Free energy of the spin-½ anisotropic XY antiferromagnet in a field on the stacked square–octagon lattice with two types of bond at T = 5

The infinite stacked square–octagon lattice has sites A, B, C and D in each cell (x,y,z). With a bare letter meaning cell 0, the bonds of type 1 are the translates of A–B, A–C, A–D(0,−1,0), B–C(−1,0,0), B–D and C–D; those of type 2 are the translates of A–A(0,0,1), B–B(0,0,1), C–C(0,0,1) and D–D(0,0,1). Each site has Pauli matrices X, Y, Z, and H is the sum of 2 XᵢXⱼ + YᵢYⱼ over bonds of type 1, XᵢXⱼ + (1/2) YᵢYⱼ over bonds of type 2 and −Zᵢ over sites. Bound f = −T ln tr e^(−H/T) per site.

Bounds are rounded outwards (lower ones down, upper ones up). Gaps and their scale Δ come from the printed numbers, and Δ is rounded up.

Cover the lattice with copies of a tile of N sites. The product of their Gibbs states gives Nf ≤ −T ln tr e^(−H_tile/T) + ⟨cut bonds⟩ (Gibbs–Bogoliubov).

The tile 1 = A, 2 = B, 3 = C, 4 = D has these levels.
even number of ↓: the characteristic polynomial has the factor E⁴ − 96E² + 1152, and the levels are −9.052, −3.750, 0 (×4), 3.750, 9.052
odd number of ↓: −6 − 2√2, −6 + 2√2, −2 (×2), 2 (×2), 6 − 2√2, 6 + 2√2
With them unrounded, the trace is e^(1.81) + e^(1.77) + e^(0.75) + e^(0.63) + 2e^(2/5) + … ≈ 25.623, and the cut bonds average zero, so f ≤ −4.0543.

These are the bounds from the tiles found to keep the most squared coupling, with times that leave out that search.
N | bonds kept | f ≤ | time
4 | 4 of 10 | −4.0543 | <0.01 s
8 | 12 of 20 | −4.1298 | 0.02 s

Now order the sites by z, then y, then x, then letter. Give each a shield, a few earlier sites, and let h be its bonds to earlier sites plus its field. By strong subadditivity, f is at least the mean over sites of ⟨h⟩ − T[S(site and shield) − S(shield)]. Each term alone is at least −T ln λmax(R), where R is e^(−h/T) traced over the site.
A has the earlier neighbours D(0,−1,0), A(0,0,−1), and R has eigenvalues 2.092, 2.175, 2.428, 2.5117. Its shield then grows by C(−1,0,0), C(0,0,−1).
B has the earlier neighbours A, C(−1,0,0), B(0,0,−1), and R has eigenvalues 2.088, 2.094, 2.245, 2.250, 2.510, 2.526, 3.259, 3.2641. Its shield then grows by D(0,0,−1).
C has the earlier neighbours A, C(0,0,−1), and R has eigenvalues 2.092, 2.175, 2.428, 2.5117. Its shield then grows by B, B(1,0,−1).
D has the earlier neighbours C, B, D(0,0,−1), and R has eigenvalues 2.088, 2.094, 2.245, 2.250, 2.510, 2.526, 3.259, 3.2641. Its shield then grows by A(0,1,−1).
So −(5/4) ln(2.5117 × 3.2641 × 2.5117 × 3.2641) gives f ≥ −5.26. The Markov entropy decomposition instead minimizes that mean over density matrices that agree wherever their images under H's symmetries overlap, with shields grown to k sites. Its gap to the best tiling's f ≤ −4.1298 is given relative to Δ = 1.25, the most that the best lower bound lets f lie below −T ln 2.
k | unknown averages | f ≥ | gap/Δ | time
2 | 96 | −5.0402 | 73% | 0.3 s
3 | 182 | −4.8511 | 58% | 0.4 s
4 | 704 | −4.7128 | 47% | 3 s

These are some uncertified averages in the density matrices that attain those bounds.
average | k = 2 | k = 3 | k = 4
⟨XX⟩ on A, B | −0.642 | −0.591 | −0.609
⟨YY⟩ on A, B | −0.092 | −0.141 | −0.128
⟨XX⟩ on A, D(0,−1,0) | −0.641 | −0.622 | −0.632
⟨YY⟩ on A, D(0,−1,0) | −0.089 | −0.115 | −0.121
⟨XX⟩ on A, A(0,0,1) | −0.638 | −0.619 | −0.532
⟨YY⟩ on A, A(0,0,1) | −0.060 | −0.069 | −0.073
⟨Z⟩ on A | 0.117 | 0.126 | 0.129
⟨XX⟩ on A, C(−1,0,0) | 0.954 | 0.635 | 0.631
⟨XX⟩ on D(0,−1,0), A(0,0,−1) | 0.961 | 0.860 | 0.604

With translations as the only lattice symmetry, k = 3 gives −4.8855. For comparison, the high-temperature series −T ln 2 − (39/8)T⁻¹ + (353/192)T⁻³ is no bound. It is set beside the bounds on f here.
T | k = 3 ≥ | tiles ≤ | series
20 | −14.182 | −14.028 | −14.106
10 | −7.597 | −7.262 | −7.417
5 | −4.852 | −4.129 | −4.426
5/2 | −4.211 | −3.010 | −3.565
5/4 | −4.199 | −2.794 | −3.825